Bounding H² instead of H: the XY model in a field on a single bond

Each site has a spin ½ with Pauli matrices X, Y, Z, and a string is a product of these. Enclose the lowest eigenvalue E₀ of
  (a) H = 3X₁X₂ + 3Y₁Y₂ − 4X₁ − 4X₂
  (b) H = 2X₁X₂ + 2Y₁Y₂ − 4Z₁ − 5Z₂
  (c) H = 2X₁X₂ + 2Y₁Y₂ − X₁ − X₂
  (d) H = −3X₁X₂ − 2Y₁Y₂ − 2Z₁ − 2Z₂

Bounds are rounded outwards (lower ones down, upper ones up).

(a) A sum Σ aP of mutually anticommuting strings squares to Σ a², so it is at least −√(Σ a²). Splitting the terms into such groups,
  −4X₂ + 3Y₁Y₂ ≥ −√(16 + 9) = −5
  −4X₁ + 3X₁X₂ ≥ −7 (term by term)
and E₀ ≥ −12.

In H², only commuting pairs leave cross terms:
  2(3X₁X₂)(3Y₁Y₂) = −18Z₁Z₂
  2(3X₁X₂)(−4X₁) = −24X₂
  2(3X₁X₂)(−4X₂) = −24X₁
  2(−4X₁)(−4X₂) = 32X₁X₂
So H² = 50 − 18Z₁Z₂ − 24X₂ − 24X₁ + 32X₁X₂. Shifting H cancels X₁X₂: (H − 16/3)² = 706/9 − 18Z₁Z₂ + (56/3)X₂ + (56/3)X₁ − 32Y₁Y₂.

Grouping again,
  (56/3)X₁ − 18Z₁Z₂ ≤ √(3136/9 + 324) = 2√1513/3
  (56/3)X₂ − 32Y₁Y₂ ≤ √(3136/9 + 1024) = 8√193/3
Thus (H − 16/3)² ≤ 706/9 + 8√193/3 + 2√1513/3 and E₀ ≥ −6.5588.

Squaring once more helps. B = (H − 16/3)² − 706/9 has B² = 18404/9 − (4096/9)X₁X₂, where
  −(4096/9)X₁X₂ ≤ 4096/9
so B ≤ 50 and E₀ ≥ −6.

For an upper bound, take the state with X₁X₂ = Y₁Y₂ = −1. Only products of the fixed strings have nonzero means, so ⟨X₁⟩ = ⟨X₂⟩ = 0. This gives ⟨H⟩ = 3·(−1) + 3·(−1) = −6. The bounds meet, so E₀ = −6.

(b) Grouping the terms,
  −4Z₁ + 2X₁X₂ ≥ −√(16 + 4) = −2√5
  −5Z₂ + 2Y₁Y₂ ≥ −√(25 + 4) = −√29
and E₀ ≥ −2√5 − √29 ≥ −9.8574.

The cross terms are
  2(2X₁X₂)(2Y₁Y₂) = −8Z₁Z₂
  2(−4Z₁)(−5Z₂) = 40Z₁Z₂
So H² = 49 + 32Z₁Z₂.

Grouping again,
  32Z₁Z₂ ≤ 32
Thus H² ≤ 81 and E₀ ≥ −9.

For an upper bound, take the state (unnormalized, with Z = 1 on ↑):
  |↑↑⟩ on sites 1 and 2, with ⟨Z₁⟩ = ⟨Z₂⟩ = 1, ⟨X₁X₂⟩ = ⟨Y₁Y₂⟩ = 0
This gives ⟨H⟩ = −4 − 5 = −9. The bounds meet, so E₀ = −9.

(c) Grouping the terms,
  −X₂ + 2Y₁Y₂ ≥ −√(1 + 4) = −√5
  −X₁ + 2X₁X₂ ≥ −3 (term by term)
and E₀ ≥ −3 − √5 ≥ −5.2361.

The cross terms are
  2(2X₁X₂)(2Y₁Y₂) = −8Z₁Z₂
  2(2X₁X₂)(−X₁) = −4X₂
  2(2X₁X₂)(−X₂) = −4X₁
  2(−X₁)(−X₂) = 2X₁X₂
So H² = 10 − 8Z₁Z₂ − 4X₂ − 4X₁ + 2X₁X₂. Shifting H cancels X₂ and X₁: (H − 2)² = 14 − 8Z₁Z₂ − 6X₁X₂ − 8Y₁Y₂.

Grouping again,
  −6X₁X₂ − 8Z₁Z₂ − 8Y₁Y₂ ≤ 22 (term by term)
Thus (H − 2)² ≤ 36 and E₀ ≥ −4.

For an upper bound, take the state with X₁X₂ = Y₁Y₂ = −1. Then ⟨X₁⟩ = ⟨X₂⟩ = 0. This gives ⟨H⟩ = 2·(−1) + 2·(−1) = −4. The bounds meet, so E₀ = −4.

(d) Grouping the terms,
  −2Z₁ − 3X₁X₂ ≥ −√(4 + 9) = −√13
  −2Z₂ − 2Y₁Y₂ ≥ −√(4 + 4) = −2√2
and E₀ ≥ −2√2 − √13 ≥ −6.4340.

The cross terms are
  2(−3X₁X₂)(−2Y₁Y₂) = −12Z₁Z₂
  2(−2Z₁)(−2Z₂) = 8Z₁Z₂
So H² = 21 − 4Z₁Z₂.

Grouping again,
  −4Z₁Z₂ ≤ 4
Thus H² ≤ 25 and E₀ ≥ −5.

For an upper bound, take the state with X₁X₂ = Y₁Y₂ = 1. Then ⟨Z₁⟩ = ⟨Z₂⟩ = 0. This gives ⟨H⟩ = −3 − 2 = −5. The bounds meet, so E₀ = −5.